Binary alloy on the hexagonal diamond lattice, with V₁, V₁′ and W

The infinite hexagonal diamond lattice has sites (1,0,−1), (0,0,0), (0,0,3), (1,0,4), repeated with periods (1,1,0), (−1,2,0) and (0,0,8), with metric R² = 8x² + 8xy + 8y² + z². Each site has an occupation n = 0 or 1, and H = Σ V nᵢnⱼ + Σ W nᵢnⱼnₖ, counting each pair once, with couplings labelled by symmetry class. A solute atom has n = 1, and a host atom n = 0. W acts on every image of the triangle (1,0,−1), (0,0,0), (1,1,0) (3 per site).

class | R² | example | pairs per site
1 | 9 | (1,0,−1) to (0,0,0), Δz = ±1 | 3/2
1′ | 9 | (0,0,0) to (0,0,3), Δz = ±3 | 1/2

Bound the least energy per site E₀ at each concentration θ from 0 to 1, for (V₁, V₁′, W) = (−20, 11, 1), (6, 2, 1) and (20, −11, 2).

With spatial averages θ = ⟨n⟩, P = ⟨nᵢnⱼ⟩ and T = ⟨nᵢnⱼnₖ⟩, the energy per site is E = (3/2)V₁P₁ + (1/2)V₁′P₁′ + 3WT. An inequality that holds in every state of a small cluster can be averaged over all the cluster's symmetry images. That makes it a linear constraint on these moments in any configuration, periodic or not. Below, a, b, c, … are the values on a cluster's sites, in order, and brackets give the classes of their pairs. Coexisting domains of two structures attain the chord between their points (θ, E). Kanamori's method proves a chord to be E₀ by writing E minus the chord as a sum of nonnegative terms.

For (−20, 11, 1), E = −30P₁ + (11/2)P₁′ + 3T. A search of periodic cells suggests these structures, with moments (θ, P₁, P₁′, T):
I: the pure host; (0, 0, 0, 0); E = 0
II: solute atoms only where 2x − 2y + 3z ≡ 0, 5 mod 6 (4-site cell, space group P-3m1); (1/2, 1/2, 0, 1/2); E = −27/2
III: the pure solute; (1, 1, 1, 1); E = −43/2

On the triangle a (1,0,−1), b (0,0,0), c (1,1,0) [ab, ac in class 1; abc in T], ⟨ab(1−c) + ac(1−b)⟩ = 2P₁ − 2T, so L₁ = P₁ − T ≥ 0.
On the sites of L₁, L₂ = ⟨a(1−b)(1−c)⟩ = θ − 2P₁ + T ≥ 0.
Chord I–II is exact, as E + 27θ = 24L₁ + 27L₂ + (11/2)P₁′ ≥ 0.
On (0,0,0), (0,0,3) [in class 1′], L₃ = ⟨(1−a)(1−b)⟩ = 1 − 2θ + P₁′ ≥ 0.
Chord II–III is exact, as E − (−16θ − 11/2) = 24L₁ + 27L₂ + (11/2)L₃ ≥ 0.

A linear program at fixed θ also bounds E₀, starting from the range that the one-site moment leaves each term alone (Fréchet's inequalities). The table gives its bound at the θ of II as larger clusters are admitted, and the gap there, relative to the 31/4 by which II beats a random arrangement with the same θ, which has E = −23/4.

θ | 1/2 | gap
each term alone (Fréchet) | −15 | 19%
plus L on ≤ 3 sites | −27/2 | 0

For (6, 2, 1), E = 9P₁ + P₁′ + 3T. The candidates are:
I: θ = 0, E = 0
IV: solute atoms only where z ≡ 0 mod 2 (4-site cell, space group P6₃mc); (1/2, 0, 0, 0); E = 0
V: host atoms only at (0,2,−1), (0,5,−1), (1,6,−1), (0,0,0), (3,0,0), (4,1,0), (0,3,3), (1,4,3), (0,6,3), (1,0,4), (4,0,4), (2,1,4), with periods (1,1,8), (−1,−1,8), (6,−6,0) (32-site cell, space group Cmc2₁); (5/8, 1/4, 1/4, 1/24); E = 21/8
VI: host atoms only at (0,2,−1), (0,0,0), (3,0,3), (1,0,4), with periods (0,0,8), (2,2,0), (−2,4,0) (16-site cell, space group Cmce); (3/4, 1/2, 1/2, 1/4); E = 23/4
III: θ = 1, E = 13

Chord I–IV is exact, as E = 9P₁ + P₁′ + 3T ≥ 0.
On (1,0,−1), (0,0,0) [in class 1], L₄ = ⟨(1−a)(1−b)⟩ = 1 − 2θ + P₁ ≥ 0.
On the 9-site cluster a (1,0,−1), b (2,1,−1), c (0,2,−1), d (2,−1,0), e (0,0,0), f (1,1,0), g (0,0,3), k (1,1,3), l (1,0,4), add these lines, whose means follow the arrows:
  3d − k − 2a − 3l − 4(e + f) − 5g → −16θ
  2kl + gl − af → 2P₁
  3eg + fk → 4P₁′
  2(ag + fl) + el − (bk + ck) − 3dl → 0, in a further class 2′, with R² = 24
  2fg + ek − dg − 2dk → 0, in a further class 4, with R² = 33
  3(aef + gkl) + 2ade + abf + acf + adf + bcf → 12T
Over 2⁹ states the least sum is −8, so L₅ = 4 − 8θ + P₁ + 2P₁′ + 6T ≥ 0.
Chord IV–V is exact, as E − (21θ − 21/2) = (17/2)L₄ + (1/2)L₅ ≥ 0.
On the tetrahedron a (1,0,−1), b (2,−1,0), c (0,0,0), d (1,1,0) [ab, ac, ad in class 1; abc, abd, acd in T], L₆ = ⟨abcd + a(1−b)(1−c)(1−d)⟩ = θ − 3P₁ + 3T ≥ 0.
Chord V–VI is exact, as E − (25θ − 13) = L₃ + 12L₄ + L₆ ≥ 0.
Chord VI–III is exact, as E − (29θ − 16) = 3L₂ + L₃ + 15L₄ ≥ 0.
The formation energies E − 13θ are −13/2 (IV), −11/2 (V) and −4 (VI).

For (20, −11, 2), E = 30P₁ − (11/2)P₁′ + 6T. The candidates are:
I: θ = 0, E = 0
VII: solute atoms only where x − y ≡ 1 mod 3 (4-site cell, space group P-6m2); (1/2, 0, 1/2, 0); E = −11/4
VIII: host atoms only where 2x − 5y ≡ 0, 3, 11, 14, 15, 23 mod 24 (32-site cell, space group Cmcm); (5/8, 1/4, 5/8, 1/24); E = 69/16
IX: host atoms only at (0,2,−1), (0,0,0), (0,0,3), (0,2,4), with periods (0,0,8), (2,2,0), (−2,4,0) (16-site cell, space group P6₃/mmc); (3/4, 1/2, 3/4, 1/4); E = 99/8
III: θ = 1, E = 61/2

On the sites of L₃, L₇ = ⟨b(1−a)⟩ = θ − P₁′ ≥ 0.
Chord I–VII is exact, as E + (11/2)θ = (11/2)L₇ + 30P₁ + 6T ≥ 0.
On a (1,0,−1), b (2,1,−1), c (0,2,−1), d (2,−1,0), e (0,0,0), f (3,0,0), g (1,1,0), k (−1,2,0), l (2,2,0), m (0,3,0), add:
  −(d + e + f + k + l + m) − 4(a + b + c) − 8g → −26θ
  ad + ae + bf + bl + ck + cm → 6P₁
  dg + eg + fg + gk + gl + gm − 2(df + ek + lm) → 0, in a further class 2, with R² = 24
  2(abg + acg + ade + bcg + bfl + ckm) + adg + aeg + bfg + bgl + cgk + cgm → 18T
Over 2¹⁰ states the least sum is −14, so L₈ = 7 − 13θ + 3P₁ + 9T ≥ 0.
Chord VII–VIII is not proved: E − ((113/2)θ − 218/7) = (204/7)L₄ + (11/2)L₇ + (2/7)L₈ + (24/7)T ≥ 0 falls 1/7 short, at moments (4/7, 1/7, 4/7, 0) for which no structure was found.
Chord VIII–IX is exact, as E − ((129/2)θ − 36) = 36L₄ + 2L₆ + (11/2)L₇ ≥ 0.
Chord IX–III is exact, as E − ((145/2)θ − 42) = 6L₂ + 42L₄ + (11/2)L₇ ≥ 0.
The formation energies E − (61/2)θ are −18 (VII), −59/4 (VIII) and −21/2 (IX).

The searches whose results were kept took 1 s.